Raising a lower bound a few operators at a time: 6 electrons in 5 orbitals of dichlorosilane

Dichlorosilane (Cl₂H₂Si, SMILES Cl[SiH2]Cl, with its heavy atoms numbered from the left). Bond lengths in Å: Cl1–Si 2.01; Si–H4 1.45. We keep 6 electrons in 5 atom-centred combinations of RHF/cc-pVDZ orbitals, and freeze the other 44. They are 1 = sp(Cl1→Si), 2 = sp(Si→Cl1), 3 = sp(Si→H4), 4 = s(H4), 5 = p(Cl1).

Let a_p and b_p remove an up and a down electron from orbital p, and E_pq = a_p†a_q + b_p†b_q. Then H = Σ h_pq E_pq + ½ Σ (pq|rs) (E_pq E_rs − δ_qr E_ps) is defined by these rounded integrals, with h_pq = h_qp and (pq|rs) = (qp|rs) = (rs|pq). Any others are set to zero. That can drop small repulsion integrals, apart from their mean field, which we add to h. With that and the rounding, this H is only a model of the active space. Energies are in millihartree.
h11 = −2675, h22 = −1947, h33 = −1807, h44 = −1799, h55 = −2278, h12 = −435, h13 = −6, h14 = −1, h15 = 22, h23 = −199, h24 = −6, h25 = 14, h34 = −327, h35 = 74, h45 = −15
(11|11) = 673, (11|22) = 369, (11|33) = 273, (11|44) = 212, (11|55) = 502, (22|22) = 438, (22|33) = 383, (22|44) = 284, (22|55) = 290, (33|33) = 489, (33|44) = 404, (33|55) = 229, (44|44) = 774, (44|55) = 187, (55|55) = 521
(12|12) = 21, (13|13) = 4, (15|15) = 53, (23|23) = 46, (24|24) = 4, (25|25) = 7, (34|34) = 15, (35|35) = 3
(11|12) = 51, (11|13) = −14, (11|15) = −4, (11|23) = 30, (11|24) = 3, (11|25) = 3, (11|34) = −5, (11|35) = −9, (11|45) = −2, (22|12) = 41, (22|23) = 29, (22|24) = 2, (22|35) = −6, (22|45) = 4, (33|12) = 7, (33|13) = 4, (33|14) = −2, (33|15) = −5, (33|23) = 20, (33|24) = −6, (33|25) = −9, (33|34) = 28, (33|35) = 8, (33|45) = 3, (44|13) = 2, (44|15) = −6, (44|23) = 14, (44|24) = −18, (44|25) = −11, (44|34) = 25, (44|35) = 9, (44|45) = −6, (55|12) = 22, (55|13) = −13, (55|15) = −5, (55|23) = 23, (55|24) = 4, (55|25) = 3, (55|34) = −4, (55|35) = −4, (55|45) = −5
(12|13) = −2, (12|23) = 10, (12|34) = −3, (12|35) = −5, (13|15) = −3, (13|23) = −6, (13|25) = −2, (14|23) = −2, (15|23) = −11, (15|24) = 3, (15|25) = 8, (15|34) = −2, (23|24) = −3, (23|25) = −8, (23|34) = 3, (23|35) = −4, (24|25) = 3, (24|34) = −2, (25|34) = −3, (34|35) = 2

E₀ is the lowest energy of this finite-basis H for 6 electrons with total spin 0. ⟨H⟩ is linear in the moments γ_pq = ⟨E_pq⟩ and Γ(pq|rs) = ⟨E_pq E_rs⟩ − δ_qr γ_ps, the spin-free one- and two-electron reduced density matrices (RDMs). As H is real, we can take the state to be real, with γ_pq = γ_qp and Γ(pq|rs) = Γ(rs|pq) = Γ(qp|sr). Minimizing ⟨H⟩ over all values of the moments that meet a chosen set of necessary conditions is a semidefinite program, and gives a lower bound (the variational 2-RDM method, or bootstrap).

Our operators are the excitations E_pq, the triplet excitations M_pq = √6 b_p†a_q, the singlet pairs S_pq = b_q a_p + b_p a_q, the triplet pairs T_pq = √6 a_q a_p, the hole pairs S† and T†, and c_p = √2 a_p and c†. The square roots only clear fractions. Averaging a state over all directions of its spin leaves γ and Γ unchanged, so we always do so, for trial states too. Then γ and Γ determine the averages of our operators' products. Normal ordering gives
⟨S_pq†S_rs⟩ = Γ(pr|qs) + Γ(ps|qr)
⟨T_pq†T_rs⟩ = Γ(pr|qs) − Γ(ps|qr)
For holes, add 2δ_pq w_rs + 2δ_rs w_pq − δ_ps w_rq − δ_rq w_ps to each Γ(pq|rs), where w = δ − γ.

The N-representability conditions that we impose are:
- Sum rules, two for the number of electrons and one for the total spin: Σ γ_pp = 6, Σ_r Γ(pq|rr) = 5γ_pq and Σ_r Γ(pr|rq) = −γ_pq.
- Box bounds: 0 ≤ γ_pp ≤ 2, 0 ≤ Γ(pp|qq) ≤ 4, and any other γ is within ±1 and Γ within ±2.
- ⟨A†A⟩ ≥ 0 for each single operator A above.
- The square O†O has ⟨O†O⟩ ≥ 0 for every real combination O of the operators in a chosen basis, so that their moment matrix ⟨A†B⟩ is positive semidefinite. It has a block for each type of operator, and the constant 1 counts as type E. Complete blocks give the P (S, T), Q (S†, T†) and G (E, M) conditions.

This H is small enough to diagonalize, so we do that first. To make a trial state, we take the main kets of the exact lowest state, and optimize and round their amplitudes. This trial state, which we don't normalize, gives an upper bound. In its kets, pq creates the singlet pair a_p†b_q† + a_q†b_p†, and pp creates a_p†b_p†.
ψ = 200|11 34 55⟩ + 188|11 44 55⟩ + 149|11 33 55⟩ + 135|12 34 55⟩ + 129|12 44 55⟩ + 99|12 33 55⟩ + 72|22 34 55⟩ + 70|22 44 55⟩ + 51|22 33 55⟩ + 32|11 33 45⟩ − 31|11 35 44⟩ − 18|14 33 55⟩ + 17|12 33 45⟩ − 17|12 35 44⟩ + 16|13 44 55⟩ + 13|11 24 55⟩ − 10|14 22 55⟩ + 8|22 33 45⟩ − 8|22 35 44⟩ − 8|24 33 55⟩ + 7|11 23 55⟩ + 7|23 44 55⟩ − 6|11 22 55⟩ − 6|13 22 55⟩ − 3|11 22 34⟩ − 3|11 22 44⟩ + 3|11 33 44⟩ + 2|11 23 45⟩
Its energy is U ≈ −9217.107, and its correlation energy, counted from the determinant of its most occupied natural orbitals, is 14.3. The orbitals hold 1.43, 0.57, 0.91, 1.11 and 1.98 electrons. By the gap we mean U minus the lower bound, and by a gain or loss a rise or fall of the lower bound. We also solve with complete blocks beforehand, and use that bound and E₀ to judge our progress and decide when to stop.

We start from 25 operators, and add 19 by a quick search that, after each solve, takes the candidate with the highest estimated gain per operator. That gives this basis:
Complete blocks: M
Block E: E11, E12, E33, E34, E53
Block S†: S11†, S12†, S22†, S23†, S33†, S34†, S44†, S55†
Block T: T24, T34, T45
Block T†: T13†, T15†, T25†
The bound is then −9221.72.

At each step we look for single operators or small groups that would rule out the current minimizer, and shortlist them, mainly by cheap estimates that use ψ. We try each candidate by solving again, and keep the one that raises the bound most per operator. Those that we show or work through are picked afterwards: the winner, and a sample that favours large gains and violations. Choices are made before rounding, and ties or very near ties are broken arbitrarily. Gains, losses and computed bounds follow from the rounded gaps, so a very small gain or loss shows as zero. Moments, matrix entries, weights and other diagnostics are each rounded from unrounded values, so they can disagree in the last digits, or show as zero when small. Numbers are computed in floating point unless they are called proved. Proved bounds are rounded outwards, and the windows between them come from the printed numbers, as do percentages. By the minimizer we mean the optimal moments, taken near their analytic centre if they aren't unique.

The dual solution is a certificate: it writes ⟨H⟩ as the bound plus nonnegative terms, such as weighted squares. A term's slack is its value in ψ, so the slacks add up to the gap and show where the bound, or ψ, falls short. In a tight certificate, an operator's square can therefore have a large weight only if the operator nearly annihilates ψ. A certificate's split into squares isn't unique, so squares that we quote in different places can come from different splits. If a square averages to −v at the minimizer, forcing it up to zero should raise the bound by about kv²/2, where k is its stiffness. A new operator often gains more than that, since it allows other squares too. One extra solve gives the stiffness of every square: 1/k = gᵀ(∇²Φ)⁻¹g, where g is the gradient of that average with respect to the independent moments, and Φ = −μ Σ log det is the interior-point solver's barrier, summed over the blocks and scalar inequalities, at the central path's point with μ = gap/200.

Step 1. The gap is 4.61. We try 48 candidates, and show 7.
Slack in each block or other part of the certificate, leaving out any that rounds to zero: single operators 0.55, E 0.55, M 2.41, S† 0.54, T 0.27, T† 0.29.
The off-diagonal moments that lower the minimizer's energy most, relative to ψ, are γ35 = −0.172 (−0.155 in ψ; coefficient 148 in ⟨H⟩, counting every term with this moment), Γ(23|32) = −0.279 (−0.254 in ψ; coefficient 46 in ⟨H⟩), Γ(23|23) = −0.016 (−0.004 in ψ; coefficient 46 in ⟨H⟩) and γ45 = 0.156 (0.138 in ψ; coefficient −30 in ⟨H⟩).
add | lowest eigenvector of the enlarged matrix | eigenvalue −v | eigenvector's square in ψ | k | kv²/2 | gain
E52 | 0.6 E52 + 0.5 E53 + 0.4 E11 − 0.4 E12 + … | −0.0058 | 0.0065 | 6200 | 0.10 | 0.15
S15† | 0.8 S15† − 0.3 S11† + 0.3 S55† + 0.3 S22† + … | −0.0077 | 0.00059 | 7800 | 0.23 | 0.50
S45† | 0.7 S44† + 0.6 S45† − 0.3 S11† + 0.2 S34† + … | −0.0050 | 0.0010 | 8900 | 0.11 | 0.20
T14 | 0.9 T34 + 0.2 T24 − 0.2 T14 − 0.2 T45 | −0.0048 | 0.0045 | 3000 | 0.03 | 0.09
T23 | T34 − 0.2 T23 − 0.2 T45 + 0.06 T24 | −0.0036 | 0.0050 | 6200 | 0.04 | 0.10
T12† | 0.9 T12† + 0.5 T15† + 0.06 T13† + 0.04 T25† | −0.014 | 0.0002 | 1900 | 0.19 | 0.81
T45† | 0.7 T45† − 0.6 T25† + 0.4 T15† − 0.2 T13† | −0.0046 | 0.00090 | 3100 | 0.03 | 0.05
We keep T12†, which puts a triplet pair into sp(Cl1→Si) and sp(Si→Cl1). To see why T12† and T13† go together, note that T12†|14 33 55⟩ = T13†|12 34 55⟩. These kets have amplitudes −18 and 135 in ψ, so they cancel in T12† + 0.13 T13†. Its square averages to 0.00032 in ψ, against 0.014 for T12† alone. The new certificate has T12† in the square of T12† + 0.11 T13† + 0.03 T15† + …, with weight 186, and its cross terms with T12† supply −128 of the coefficient −398 of γ23 in ⟨H⟩.

Step 2. The gap is 3.80. We try 41 candidates, and show 8.
The minimizer has γ45 = 0.152 (0.138 in ψ; coefficient −30 in ⟨H⟩) and Γ(35|44) = −0.248 (−0.230 in ψ; coefficient 18 in ⟨H⟩). For A = S44†, B = S45† and C = S34†,
⟨A†A⟩ = 4 − 4γ44 + 2Γ(44|44) = 0.5996
⟨A†B⟩ = −2γ45 + 2Γ(44|45) = −0.1406, ⟨B†B⟩ = 2 − γ44 − γ55 + Γ(44|55) + Γ(45|54) = 0.035
⟨A†C⟩ = −2γ34 + 2Γ(34|44) = −0.8205, ⟨B†C⟩ = −γ35 + Γ(34|45) + Γ(35|44) = 0.1826, ⟨C†C⟩ = 2 − γ33 − γ44 + Γ(33|44) + Γ(34|43) = 1.126
So O = A + 0.9B + 0.6C has ⟨O†O⟩ = −0.0072, against 0.0014 in ψ.
Adding S45† would give the enlarged matrix the lowest eigenvalue −0.0043, whose eigenvector's square has stiffness 9200, which suggests a gain of 0.09. It gains 0.16.
Other candidates:
add | eigenvector | −v | in ψ | k | kv²/2 | gain
E21, E22, E35 | 0.6 E12 − 0.5 E11 + 0.5 E22 − 0.4 E53 + … | −0.0066 | 0.0035 | 17000 | 0.37 | 0.68
E52 | 0.6 E12 − 0.5 E11 − 0.5 E53 − 0.2 E52 + … | −0.00042 | 0.0051 | 62000 | 0.01 | 0.01
S15† | 0.8 S15† − 0.4 S34† − 0.3 S44† − 0.2 S33† + … | −0.0046 | 0.00043 | 8200 | 0.09 | 0.41
S35† | 0.6 S35† + 0.6 S33† + 0.4 S34† − 0.3 S44† + … | −0.0057 | 0.00047 | 8600 | 0.14 | 0.14
T14 | T34 − 0.2 T14 + 0.2 T24 − 0.2 T45 | −0.00038 | 0.0039 | 5300 | <0.01 | 0.00
T34†, T45† | 0.7 T34† − 0.7 T45† + 0.1 T12† + 0.09 T13† + … | −0.012 | 0.0010 | 2200 | 0.16 | 0.15
T35† | 0.7 T12† + 0.6 T35† − 0.3 T25† + … | −0.0079 | 0.00039 | 1700 | 0.05 | 0.09
We keep S15†, which puts a singlet pair into sp(Cl1→Si) and p(Cl1). Note that S15†|12 33 45⟩ = −S23†|11 34 55⟩. These kets have amplitudes 17 and 200 in ψ, so they cancel in S15† + 0.085 S23†. Its square averages to 0.00025 in ψ, against 0.0049 for S15† alone. The new certificate has S15† in the square of S15† + 0.07 S12† + 0.07 S22† + 0.07 S23† − 0.04 S11† + 0.006 S55† + …, with weight 191, and its cross terms with S15† supply 30 of the coefficient 44 of γ15 in ⟨H⟩.

Step 3. The gap is 3.39. We try 41 candidates, and show 7.
Terms with most slack, taking at most one from each block: the square of M32 − 0.85 M31 − 0.83 M11 − 0.73 M21 + … with weight 11 has 0.7; the square of E12 − 0.85 E11 − 0.71 E53 + 0.43 E33 + … with weight 53 has 0.6; the square of S44† + 0.92 S34† + 0.73 S12† + 0.54 S55† + … with weight 60 has 0.20.
Off the diagonal, the energy is lowered most by γ35 = −0.164 (−0.155 in ψ; coefficient 148 in ⟨H⟩), Γ(23|23) = −0.018 (−0.004 in ψ; coefficient 46 in ⟨H⟩) and Γ(23|32) = −0.268 (−0.254 in ψ; coefficient 46 in ⟨H⟩).
The minimizer has Γ(34|45) = 0.260 (0.235 in ψ; coefficient 0 in ⟨H⟩) and Γ(35|44) = −0.243 (−0.230 in ψ; coefficient 18 in ⟨H⟩). For A = T45† and B = T34†,
⟨A†A⟩ = 6 − 3γ44 − 3γ55 + Γ(44|55) − Γ(45|54) = 0.000
⟨A†B⟩ = 3γ35 + Γ(34|45) − Γ(35|44) = 0.012, ⟨B†B⟩ = 6 − 3γ33 − 3γ44 + Γ(33|44) − Γ(34|43) = 0.005
So O = A − 0.8B has ⟨O†O⟩ = −0.016, against 0.0054 in ψ.
Adding T34† and T45† would give eigenvalue −0.014 and stiffness 2400, so we expect 0.24. They gain 0.19, and separately they gain 0.01 and 0.01.
Other candidates:
add | eigenvector | −v | in ψ | k | kv²/2 | gain
E21, E22 | 0.6 E12 − 0.5 E11 − 0.4 E53 + 0.4 E22 + … | −0.0045 | 0.0023 | 26000 | 0.26 | 0.46
E21, E22, E45 | 0.6 E12 − 0.5 E11 + 0.4 E22 − 0.4 E53 + … | −0.0075 | 0.0035 | 15000 | 0.42 | 0.80
E45 | 0.7 E12 − 0.6 E11 − 0.5 E53 + 0.04 E45 + … | −0.00080 | 0.0051 | 130000 | 0.04 | 0.07
S14† | 0.6 S11† + 0.4 S14† − 0.3 S22† − 0.3 S23† + … | −0.00093 | 0.0018 | 29000 | 0.01 | 0.04
S35† | 0.7 S35† + 0.6 S33† + 0.4 S34† − 0.3 S44† + … | −0.0059 | 0.00042 | 8900 | 0.15 | 0.18
T35† | 0.8 T12† + 0.6 T35† + 0.1 T13† − 0.1 T15† + … | −0.0062 | 0.00031 | 2200 | 0.04 | 0.08
We keep E21, E22 and E45. The operator E21 − 1.6 E22 takes an electron from the antibonding combination of sp(Cl1→Si) and sp(Si→Cl1), φ1 − 1.6φ2 (where φ_p is orbital p), which holds only 0.008 electrons. So its square averages to only 0.037 in ψ, against 1.9 for E21 alone. The new certificate has E21 in the square of E12 − 0.77 E11 + 0.48 E22 − 0.27 E21 + …, with weight 111, and its cross terms with E21 supply 46 of the coefficient 102 of Γ(11|12) in ⟨H⟩.

Step 4. The gap is 2.590. We try 40 candidates.
As a check, we then solve for each operator not yet in block E, with these gains: the constant → 0.045; E13 → 0.013; E14 → 0.006; E15 → 0.002; E23 → 0.002; E24 → 0.003; E25 → 0.001; E31 → 0.003; E32 → 0.035; E35 → 0.003; E41 → 0.010; E42 → 0.004; E43 → 0.001; E44 → 0.091; E51 → 0.005; E52 → 0.020; E54 → 0.040; E55 → 0.005.
And for each not yet in block S†: S13† → 0.176; S14† → 0.050; S24† → 0.068; S25† → 0.110; S35† → 0.079; S45† → 0.071.
And for each not yet in block T: T12 → 0.000; T13 → 0.000; T14 → 0.009; T15 → 0.000; T23 → 0.005; T25 → 0.000; T35 → 0.000.
And for each not yet in block T†: T14† → 0.071; T23† → 0.177; T24† → 0.027; T34† → 0.021; T35† → 0.077; T45† → 0.002.
The best of these is also the best of our candidates. We keep T23†, which puts a triplet pair into sp(Si→Cl1) and sp(Si→H4). The operator T23† + 1.6 T13† puts an electron into the bonding combination of sp(Si→Cl1) and sp(Cl1→Si), φ2 + 1.6φ1, which already holds 1.99 electrons. So its square averages to only 0.028 in ψ, against 2.3 for T23† alone. The new certificate has T23† in the square of T15† + 0.8 T12† − 0.41 T25† − 0.27 T13† − 0.09 T23†, with weight 119, and its cross terms with T23† supply 5.6 of the coefficient 14 of Γ(12|33) in ⟨H⟩.

Step 5. The gap is 2.413. We try 37 candidates, and show 10.
Terms with most slack: the square of M32 − 0.77 M42 − 0.71 M31 − 0.42 M11 + … with weight 18 has 0.7; the square of E12 − 0.79 E11 + 0.51 E22 − 0.5 E53 + … with weight 110 has 0.19.
Off the diagonal, the energy is lowered most by Γ(23|32) = −0.278 (−0.254 in ψ; coefficient 46 in ⟨H⟩), γ35 = −0.160 (−0.155 in ψ; coefficient 148 in ⟨H⟩), Γ(23|23) = −0.017 (−0.004 in ψ; coefficient 46 in ⟨H⟩) and Γ(15|15) = −0.009 (−0.004 in ψ; coefficient 53 in ⟨H⟩).
The minimizer has γ45 = 0.144 (0.138 in ψ; coefficient −30 in ⟨H⟩) and Γ(44|44) = 0.528 (0.534 in ψ). For A = S44†, B = S45† and C = S34†,
⟨A†A⟩ = 4 − 4γ44 + 2Γ(44|44) = 0.6052
⟨A†B⟩ = −2γ45 + 2Γ(44|45) = −0.1288, ⟨B†B⟩ = 2 − γ44 − γ55 + Γ(44|55) + Γ(45|54) = 0.0289
⟨A†C⟩ = −2γ34 + 2Γ(34|44) = −0.8242, ⟨B†C⟩ = −γ35 + Γ(34|45) + Γ(35|44) = 0.1698, ⟨C†C⟩ = 2 − γ33 − γ44 + Γ(33|44) + Γ(34|43) = 1.126
So O = A + 0.9B + 0.6C has ⟨O†O⟩ = −0.0035, against 0.0014 in ψ.
Adding S45† would give eigenvalue −0.0024 and stiffness 10000, so we expect 0.029. It gains 0.060.
Other candidates:
add | eigenvector | −v | in ψ | k | kv²/2 | gain
1 | 0.6 E11 − 0.6 E12 + 0.2 E21 − 0.5 + … | −0.00043 | 0.00082 | 330000 | 0.031 | 0.044
E23, E42, E44 | 0.5 E11 − 0.5 E33 − 0.5 E44 + 0.4 E22 + … | −0.0063 | 0.0013 | 15000 | 0.30 | 0.328
E42, E43, E44 | 0.7 E44 − 0.5 E11 − 0.3 E22 − 0.3 E43 + … | −0.0056 | 0.0026 | 17000 | 0.27 | 0.370
E43, E44, E51 | 0.6 E44 − 0.5 E11 − 0.3 E51 − 0.3 E22 + … | −0.0053 | 0.0021 | 21000 | 0.29 | 0.361
E54 | 0.6 E12 + 0.5 E54 − 0.5 E11 + 0.3 E22 + … | −0.0013 | 0.0010 | 14000 | 0.012 | 0.024
S25† | 0.8 S25† + 0.4 S55† + 0.4 S15† − 0.2 S34† + … | −0.0027 | 0.00032 | 22000 | 0.080 | 0.112
T12 | 0.8 T34 − 0.6 T12 − 0.1 T45 − 0.05 T24 | −0.00090 | 0.0022 | 3100 | 0.001 | 0.001
T34† | 0.8 T34† − 0.4 T12† − 0.3 T13† − 0.2 T25† + … | −0.0064 | 0.0011 | 3000 | 0.061 | 0.059
T35† | 0.8 T12† + 0.6 T35† − 0.09 T15† + 0.06 T13† + … | −0.0052 | 0.00040 | 1900 | 0.026 | 0.042
We keep E42, E43 and E44. The operator E44 − 1.1 E43 takes an electron from the antibonding combination of s(H4) and sp(Si→H4), φ4 − 1.1φ3, which holds only 0.04 electrons. So its square averages to only 0.070 in ψ, against 1.6 for E44 alone. The new certificate has E44 in the square of E44 − 0.59 E11 − 0.55 E43 + 0.06 E53 + …, with weight 77, and its cross terms with E44 supply 8.8 of the coefficient 18 of Γ(35|44) in ⟨H⟩.

Step 6. The gap is 2.043. We try 34 candidates, and show 8.
The minimizer has Γ(13|25) = −0.008 (−0.001 in ψ; coefficient −4 in ⟨H⟩). For A = T12†, B = T35† and C = T23†,
⟨A†A⟩ = 6 − 3γ11 − 3γ22 + Γ(11|22) − Γ(12|21) = 0.014
⟨A†B⟩ = Γ(13|25) − Γ(15|23) = −0.0072, ⟨B†B⟩ = 6 − 3γ33 − 3γ55 + Γ(33|55) − Γ(35|53) = 0.001
⟨A†C⟩ = 3γ13 + Γ(12|23) − Γ(13|22) = 0.179, ⟨B†C⟩ = 3γ25 + Γ(23|35) − Γ(25|33) = −0.020, ⟨C†C⟩ = 6 − 3γ22 − 3γ33 + Γ(22|33) − Γ(23|32) = 2.33
So O = A + 0.9B − 0.07C has ⟨O†O⟩ = −0.0093, against 0.00087 in ψ.
Adding T35† would give eigenvalue −0.0052 and stiffness 2900, so we expect 0.039. It gains 0.055.
Other candidates:
add | eigenvector | −v | in ψ | k | kv²/2 | gain
E13, E23, E51 | 0.5 E44 − 0.4 E51 + 0.4 E13 − 0.4 E11 + … | −0.0036 | 0.0011 | 14000 | 0.091 | 0.235
E14 | 0.6 E44 − 0.4 E11 − 0.4 E22 − 0.09 E14 + … | −0.0018 | 0.0016 | 50000 | 0.081 | 0.132
E23 | 0.5 E44 − 0.4 E22 + 0.4 E53 + 0.07 E23 + … | −0.0020 | 0.0013 | 47000 | 0.094 | 0.138
E24 | 0.6 E44 − 0.4 E22 + 0.4 E53 + 0.05 E24 + … | −0.0017 | 0.0014 | 50000 | 0.072 | 0.113
T12, T35 | 0.8 T12 − 0.6 T34 + 0.1 T35 + … | −0.0014 | 0.0031 | 2200 | 0.002 | 0.002
T34† | 0.8 T34† − 0.6 T12† + 0.2 T15† − 0.09 T13† + … | −0.0039 | 0.0010 | 1600 | 0.012 | 0.021
T45† | 0.7 T12† − 0.7 T45† + 0.1 T25† + 0.1 T15† + … | −0.0074 | 0.00079 | 1200 | 0.033 | 0.032
We keep E23, which moves an electron from sp(Si→H4) to sp(Si→Cl1).

Step 7. The gap is 1.905. We try 32 candidates, and show 9.
(a) The minimizer has Γ(11|11) = 0.976 (0.980 in ψ) and Γ(11|14) = −0.0610 (−0.0585 in ψ; coefficient 0 in ⟨H⟩). For A = S11†, B = S12†, C = S14† and D = S23†,
⟨A†A⟩ = 4 − 4γ11 + 2Γ(11|11) = 0.24904
⟨A†B⟩ = −2γ12 + 2Γ(11|12) = −0.47066, ⟨B†B⟩ = 2 − γ11 − γ22 + Γ(11|22) + Γ(12|21) = 0.8934
⟨A†C⟩ = −2γ14 + 2Γ(11|14) = 0.0344, ⟨B†C⟩ = −γ24 + Γ(11|24) + Γ(12|41) = −0.0523, ⟨C†C⟩ = 2 − γ11 − γ44 + Γ(11|44) + Γ(14|41) = 0.2306
⟨A†D⟩ = 2Γ(12|13) = 0.0204, ⟨B†D⟩ = −γ13 + Γ(12|23) + Γ(13|22) = 0.0014, ⟨C†D⟩ = Γ(12|43) + Γ(13|42) = 0.4014, ⟨D†D⟩ = 2 − γ22 − γ33 + Γ(22|33) + Γ(23|32) = 0.743
So O = A + 0.55B + 0.4C − 0.23D has ⟨O†O⟩ = −0.0013, against 0.0034 in ψ.
Adding S14† would give eigenvalue −0.0023 and stiffness 21000, so we expect 0.056. It gains 0.079.
(b) The minimizer has Γ(13|25) = −0.007 (−0.001 in ψ; coefficient −4 in ⟨H⟩). For A = T12†, B = T35† and C = T23†,
⟨A†A⟩ = 6 − 3γ11 − 3γ22 + Γ(11|22) − Γ(12|21) = 0.014
⟨A†B⟩ = Γ(13|25) − Γ(15|23) = −0.0079, ⟨B†B⟩ = 6 − 3γ33 − 3γ55 + Γ(33|55) − Γ(35|53) = 0.001
⟨A†C⟩ = 3γ13 + Γ(12|23) − Γ(13|22) = 0.181, ⟨B†C⟩ = 3γ25 + Γ(23|35) − Γ(25|33) = −0.02, ⟨C†C⟩ = 6 − 3γ22 − 3γ33 + Γ(22|33) − Γ(23|32) = 2.32
So O = A + 0.9B − 0.07C has ⟨O†O⟩ = −0.011, against 0.0009 in ψ.
Adding T35† would give eigenvalue −0.0057 and stiffness 2700, so we expect 0.044. It gains 0.061.
Gains from other candidates: the constant → 0.033; E51 → 0.054; E54 → 0.038; E55 → 0.033; S35† → 0.067; T34† → 0.022; T45† → 0.034.
We keep S14†, which puts a singlet pair into sp(Cl1→Si) and s(H4). Note that S14†|12 34 55⟩ = S23†|11 44 55⟩. These kets have amplitudes 135 and 188 in ψ, so they cancel in S14† − 0.72 S23†. Its square averages to 0.043 in ψ, against 0.26 for S14† alone. The new certificate has S14† in the square of S34† + 0.83 S33† − 0.73 S11† − 0.45 S14† + 0.41 S23† − 0.17 S12† + …, with weight 37, and its cross terms with S14† supply 5.7 of the coefficient 6 of Γ(11|24) in ⟨H⟩.

Step 8. The gap is 1.826. We try 30 candidates, and show 8.
(a) The minimizer has γ35 = −0.160 (−0.155 in ψ; coefficient 148 in ⟨H⟩) and Γ(13|52) = 0.069 (0.060 in ψ; coefficient −4 in ⟨H⟩). For A = S15†, B = S13†, C = S23† and D = S34†,
⟨A†A⟩ = 2 − γ11 − γ55 + Γ(11|55) + Γ(15|51) = 0.00327
⟨A†B⟩ = −γ35 + Γ(11|35) + Γ(13|51) = 0.03537, ⟨B†B⟩ = 2 − γ11 − γ33 + Γ(11|33) + Γ(13|31) = 0.3445
⟨A†C⟩ = Γ(12|53) + Γ(13|52) = −0.0492, ⟨B†C⟩ = −γ12 + Γ(12|33) + Γ(13|32) = −0.5001, ⟨C†C⟩ = 2 − γ22 − γ33 + Γ(22|33) + Γ(23|32) = 0.745
⟨A†D⟩ = Γ(13|54) + Γ(14|53) = 0.004, ⟨B†D⟩ = −γ14 + Γ(13|34) + Γ(14|33) = 0.060, ⟨C†D⟩ = −γ24 + Γ(23|34) + Γ(24|33) = 0.022, ⟨D†D⟩ = 2 − γ33 − γ44 + Γ(33|44) + Γ(34|43) = 1.13
So O = A − 0.4B − 0.2C + 0.02D has ⟨O†O⟩ = −0.0010, against 0.00075 in ψ.
Adding S13† would give eigenvalue −0.0011 and stiffness 54000, so we expect 0.033. It gains 0.079.
(b) The minimizer has γ35 = −0.160 (−0.155 in ψ; coefficient 148 in ⟨H⟩) and Γ(23|52) = 0.043 (0.039 in ψ; coefficient −16 in ⟨H⟩). For A = S25† and B = S23†,
⟨A†A⟩ = 2 − γ22 − γ55 + Γ(22|55) + Γ(25|52) = 0.0202
⟨A†B⟩ = −γ35 + Γ(22|35) + Γ(23|52) = 0.1255, ⟨B†B⟩ = 2 − γ22 − γ33 + Γ(22|33) + Γ(23|32) = 0.745
So O = A − 0.17B has ⟨O†O⟩ = −0.00094, against 0.00075 in ψ.
Adding S25† would give eigenvalue −0.0015 and stiffness 45000, so we expect 0.051. It gains 0.094.
Gains from other candidates: E14 → 0.007; E25 → 0.011; E35 → 0.008; S35† → 0.062; T34† → 0.023; T35† → 0.056.
We keep S25†, which puts a singlet pair into sp(Si→Cl1) and p(Cl1). The operator S25† + 1.6 S15† puts an electron into the bonding combination of sp(Si→Cl1) and sp(Cl1→Si), φ2 + 1.6φ1, which already holds 1.99 electrons. So its square averages to only 0.00059 in ψ, against 0.018 for S25† alone. The new certificate has S25† in the square of S25† + 0.65 S15† − 0.33 S12† − 0.2 S23† + …, with weight 71, and its cross terms with S25† supply 29 of the coefficient 148 of γ35 in ⟨H⟩.

Step 9. The gap is 1.732. We try 29 candidates, and show 8.
Slack by part: E 0.25, M 0.88, S† 0.46, T† 0.14.
Terms with most slack: the square of M32 − 0.66 M52 − 0.61 M31 − 0.48 M51 + … with weight 16 has 0.35; the square of S34† + 0.67 S44† + 0.56 S33† + 0.31 S55† + … with weight 80 has 0.16.
Off the diagonal, the energy is lowered most by Γ(23|32) = −0.272 (−0.254 in ψ; coefficient 46 in ⟨H⟩), Γ(23|23) = −0.020 (−0.004 in ψ; coefficient 46 in ⟨H⟩) and γ35 = −0.160 (−0.155 in ψ; coefficient 148 in ⟨H⟩).
add | eigenvector | −v | in ψ | k | kv²/2 | gain
1 | 0.6 E44 − 0.3 E43 + 0.2 E12 − 0.6 + … | −0.00025 | 0.00040 | 1300000 | 0.041 | 0.059
E13, E51 | 0.5 E51 − 0.5 E44 − 0.4 E13 + 0.3 E11 + … | −0.0025 | 0.0011 | 15000 | 0.047 | 0.096
E51 | 0.6 E44 − 0.5 E51 − 0.4 E11 − 0.3 E43 + … | −0.0011 | 0.00059 | 20000 | 0.012 | 0.065
S24† | 0.5 S15† − 0.5 S14† + 0.4 S44† − 0.3 S24† + … | −0.0010 | 0.0019 | 30000 | 0.015 | 0.028
T12 | 0.8 T34 − 0.6 T12 − 0.1 T45 − 0.05 T24 | −0.0025 | 0.0022 | 1500 | 0.005 | 0.004
T24† | 0.6 T12† + 0.6 T25† + 0.4 T15† − 0.1 T24† + … | −0.00079 | 0.0010 | 20000 | 0.006 | 0.023
T34† | 0.7 T34† − 0.7 T12† + 0.2 T15† + 0.2 T25† + … | −0.0056 | 0.0011 | 1200 | 0.019 | 0.020
T35† | 0.7 T12† + 0.7 T35† − 0.1 T15† + 0.05 T13† + … | −0.0046 | 0.00045 | 2600 | 0.028 | 0.032
We keep E51, which moves an electron from sp(Cl1→Si) to p(Cl1). Since E51 puts an electron into the nearly full p(Cl1), it nearly annihilates ψ, and its square averages to only 0.018 there. The new certificate has E51 in the square of E11 − 0.87 E12 − 0.54 E44 + 0.3 E51 + …, with weight 119.

Step 10. The gap is 1.667. We try 28 candidates, and show 6.
add | eigenvector | −v | in ψ | k | kv²/2 | gain
1 | 0.7 E44 − 0.4 E43 + 0.2 E34 − 0.6 + … | −0.00025 | 0.00039 | 950000 | 0.030 | 0.056
E52 | 0.5 E33 − 0.5 E52 + 0.4 E43 − 0.3 E44 + … | −0.00037 | 0.00061 | 10000 | 0.001 | 0.003
S13† | 0.7 S15† − 0.4 S13† − 0.3 S23† + 0.2 S25† + … | −0.0012 | 0.0010 | 43000 | 0.031 | 0.065
T12 | 0.8 T34 − 0.6 T12 − 0.1 T45 − 0.05 T24 | −0.0019 | 0.0022 | 1400 | 0.003 | 0.002
T34† | 0.7 T12† − 0.7 T34† − 0.08 T15† + 0.03 T13† + … | −0.0045 | 0.0011 | 1300 | 0.013 | 0.014
T45† | 0.7 T12† − 0.6 T45† − 0.2 T15† − 0.2 T25† + … | −0.0029 | 0.00037 | 1300 | 0.005 | 0.010
We keep S13†, which puts a singlet pair into sp(Cl1→Si) and sp(Si→H4). The operator S13† + 0.6 S23† puts an electron into the bonding combination of sp(Cl1→Si) and sp(Si→Cl1), φ1 + 0.6φ2, which already holds 1.99 electrons. So its square averages to only 0.010 in ψ, against 0.32 for S13† alone. The new certificate has S13† in the square of S15† + 0.43 S25† + 0.29 S44† − 0.18 S13† − 0.15 S23† + …, with weight 122, and its cross terms with S13† supply 44 of the coefficient 148 of γ35 in ⟨H⟩.

Step 11. The gap is 1.602. We try 27 candidates, and show 11.
(a) The minimizer has Γ(11|45) = 0.218 (0.208 in ψ; coefficient −4 in ⟨H⟩) and Γ(14|41) = −0.801 (−0.787 in ψ; coefficient 0 in ⟨H⟩). For A = S15†, B = S14†, C = S24† and D = S44†,
⟨A†A⟩ = 2 − γ11 − γ55 + Γ(11|55) + Γ(15|51) = 0.00393
⟨A†B⟩ = −γ45 + Γ(11|45) + Γ(14|51) = −0.02913, ⟨B†B⟩ = 2 − γ11 − γ44 + Γ(11|44) + Γ(14|41) = 0.2340
⟨A†C⟩ = Γ(12|54) + Γ(14|52) = 0.05066, ⟨B†C⟩ = −γ12 + Γ(12|44) + Γ(14|42) = −0.3847, ⟨C†C⟩ = 2 − γ22 − γ44 + Γ(22|44) + Γ(24|42) = 0.6596
⟨A†D⟩ = 2Γ(14|54) = −0.0043, ⟨B†D⟩ = −2γ14 + 2Γ(14|44) = 0.0690, ⟨C†D⟩ = −2γ24 + 2Γ(24|44) = 0.0046, ⟨D†D⟩ = 4 − 4γ44 + 2Γ(44|44) = 0.609
So O = A − 0.5B − 0.38C + 0.07D has ⟨O†O⟩ = −0.00057, against 0.0019 in ψ.
Adding S24† would give eigenvalue −0.0013 and stiffness 30000, so we expect 0.025. It gains 0.041.
(b) The minimizer has Γ(13|25) = −0.009 (−0.001 in ψ; coefficient −4 in ⟨H⟩). For A = T35† and B = T12†,
⟨A†A⟩ = 6 − 3γ33 − 3γ55 + Γ(33|55) − Γ(35|53) = 0.0010
⟨A†B⟩ = Γ(13|25) − Γ(15|23) = −0.0053, ⟨B†B⟩ = 6 − 3γ11 − 3γ22 + Γ(11|22) − Γ(12|21) = 0.0138
So O = A + 0.4B has ⟨O†O⟩ = −0.0010, against 0.0022 in ψ.
Adding T35† would give eigenvalue −0.0038 and stiffness 2700, so we expect 0.019. It gains 0.026.
(c) The minimizer has Γ(13|24) = 0.022 (0.010 in ψ; coefficient 0 in ⟨H⟩). For A = T34† and B = T12†,
⟨A†A⟩ = 6 − 3γ33 − 3γ44 + Γ(33|44) − Γ(34|43) = 0.0071
⟨A†B⟩ = Γ(13|24) − Γ(14|23) = 0.0138, ⟨B†B⟩ = 6 − 3γ11 − 3γ22 + Γ(11|22) − Γ(12|21) = 0.014
So O = A − 0.8B has ⟨O†O⟩ = −0.0060, against 0.0024 in ψ.
Adding T34† would give eigenvalue −0.0044 and stiffness 1200, so we expect 0.012. It gains 0.015.
Gains from other candidates: the constant → 0.052; E13, E14 and E15 → 0.104; E13, E15 and E24 → 0.100; E24 → 0.011; E32 → 0.010; E41 → 0.010; S35† → 0.079; T12 → 0.001.
We keep S35†, which puts a singlet pair into sp(Si→H4) and p(Cl1). Since S35† puts an electron into the nearly full p(Cl1), it nearly annihilates ψ, and its square averages to only 0.022 there. The new certificate has S35† in the square of S34† − 0.81 S12† + 0.78 S33† + 0.46 S35† + 0.4 S25† + …, with weight 48, and its cross terms with S35† supply 18 of the coefficient 46 of Γ(23|55) in ⟨H⟩.

Step 12. The gap is 1.523. We try 26 candidates, and show 8.
add | eigenvector | −v | in ψ | k | kv²/2 | gain
1 | 0.6 E44 − 0.4 E43 + 0.2 E34 − 0.6 + … | −0.00030 | 0.00030 | 830000 | 0.037 | 0.062
E55 | 0.7 E44 − 0.4 E43 − 0.3 E55 + 0.3 E34 + … | −0.00088 | 0.00071 | 88000 | 0.034 | 0.062
S24† | 0.5 S15† − 0.5 S14† + 0.4 S44† − 0.3 S24† + … | −0.0012 | 0.0011 | 29000 | 0.021 | 0.048
S45† | 0.7 S44† + 0.6 S45† + 0.3 S34† − 0.1 S55† + … | −0.00080 | 0.00033 | 31000 | 0.010 | 0.030
T12 | 0.9 T34 − 0.5 T12 − 0.1 T45 − 0.07 T24 | −0.00018 | 0.0021 | 2200 | <0.001 | 0.000
T14† | 0.7 T25† − 0.7 T12† + 0.1 T15† − 0.03 T14† + … | −0.000031 | 0.00015 | 720000 | <0.001 | 0.001
T35† | 0.7 T35† + 0.7 T12† + 0.1 T15† + 0.03 T13† + … | −0.0043 | 0.00032 | 3300 | 0.031 | 0.039
T45† | 0.8 T12† − 0.6 T45† − 0.09 T25† − 0.04 T23† + … | −0.0049 | 0.00039 | 1700 | 0.020 | 0.034
We keep the constant.

In tables, O combines the new operators, and perhaps some already in the basis, so that its square has a negative average at the minimizer.

Steps 13 to 15, showing only what we keep:
step | gap | add | O | ⟨O†O⟩ | in ψ | gain
13 | 1.461 | T35† | T12† + 0.9 T35† − 0.07 T23† | −0.0078 | 0.00087 | 0.043
14 | 1.418 | S45† | S44† + S45† + 0.6 S34† + 0.02 S22† | −0.0013 | 0.0010 | 0.045
15 | 1.373 | E13, E32 | (no short one found with round coefficients and a sizeable violation) | – | – | 0.082

With 20 operators added, the bound is −9218.398 and the gap is 1.291. We stop here to keep the program small.

To judge what completing one block would gain, we can add up kv²/2 over the negative eigenvectors that it would have at the last minimizer:
block | lowest eigenvalue | Σ kv²/2 | gain
E | −0.0042 | 0.21 | 0.306
S | −0.016 | 0.88 | 0.292
S† | −0.00087 | 0.011 | 0.023
T | −0.00055 | 0.001 | 0.002
T† | −0.0047 | 0.034 | 0.127
Completing every block, which gives all of P, Q and G, would leave a gap of 0.579. Adding the T1 and T2 conditions as well, ⟨O†O + OO†⟩ ≥ 0 for every cubic O, would leave 0.289.

To see which of the first 14 choices still matter, we take each out of the final basis in turn:
operators | gain when added | loss if removed now
T12† | 0.81 | 0.473
S15† | 0.41 | 0.224
E21, E22, E45 | 0.80 | 0.897
T23† | 0.177 | 0.055
E42, E43, E44 | 0.370 | 0.366
E23 | 0.138 | 0.093
S14† | 0.079 | 0.095
S25† | 0.094 | 0.068
E51 | 0.065 | 0.009
S13† | 0.065 | 0.102
S35† | 0.079 | 0.090
1 | 0.062 | 0.057
T35† | 0.043 | 0.050
S45† | 0.045 | 0.042

A cheaper search takes the candidate with the highest score per operator at each step, without trying the others. Let −v be the lowest eigenvalue that the candidate's block would have at the minimizer, and s the average in ψ of that eigenvector's square. To offset the factors √6, we divide the violations in blocks M, T and T† by 3 before comparing them. From the same start, each score picks up to 13 operators, and stops sooner if it finds no candidate that fits. These are its picks, and the gap after each:
By the violation v: S15† → 4.11; S35† → 3.86; S25† → 3.71; E54 → 3.54; S14† → 3.45; T12† → 2.800; S13† → 2.541; T34† → 2.514; E21 and E22 → 2.097; T35† → 2.063; S24† → 2.014; S45† → 1.952.
By the relative violation v/(v + s): T12† → 3.80; T35† → 3.71; T45† → 3.67; S35† → 3.42; S15† → 3.00; T34† → 2.949; S25† → 2.824; T14† → 2.799; S45† → 2.730; T24† → 2.568; S13† → 2.453; T23† → 2.416; E54 → 2.293.
By their product v²/(v + s): S15† → 4.11; S35† → 3.86; S25† → 3.71; T12† → 3.04; T35† → 2.919; S45† → 2.829; T45† → 2.779; E21, E22 and E45 → 2.255; S13† → 2.076; T34† → 2.057; T24† → 1.920.
By the estimate kv²/2, capped at gap × v/(v + s): S15† → 4.11; T12† → 3.39; S35† → 3.21; E21, E22 and E45 → 2.511; E23, E42, E43 and E44 → 1.939; T35† → 1.878; the constant → 1.808; S14† → 1.720.
The search above left 1.667 after 13 operators.

The sum-of-squares certificate for the conditions that we chose, rounded to rational numbers and verified in exact arithmetic, proves E₀ ≥ −9218.399. These are some of its main squares:
weight | operator | slack
194 | E44 − 0.38 E43 − 0.29 E11 − 0.94 + … | 0.13
160 | S34† + 0.7 S33† + 0.45 S44† + 0.17 S35† + … | 0.10
126 | E12 − 0.82 E11 + 0.6 E22 − 0.41 E53 + … | 0.08
77 | S12† + 0.63 S11† + 0.46 S22† − 0.24 S35† + … | 0.05
75 | M43 + 0.69 M33 + 0.26 M34 + 0.23 M44 + … | 0.11
18 | M22 + 0.69 M11 + 0.63 M34 − 0.59 M51 + … | 0.10

With the trial state, we have proved −9218.399 ≤ E₀ ≤ −9217.107, a window of 1.292, or 9.0% of ψ's correlation energy. Our earlier diagonalization gave E₀ ≈ −9217.396, so the lower bound is off by 1.003 and the upper by 0.289.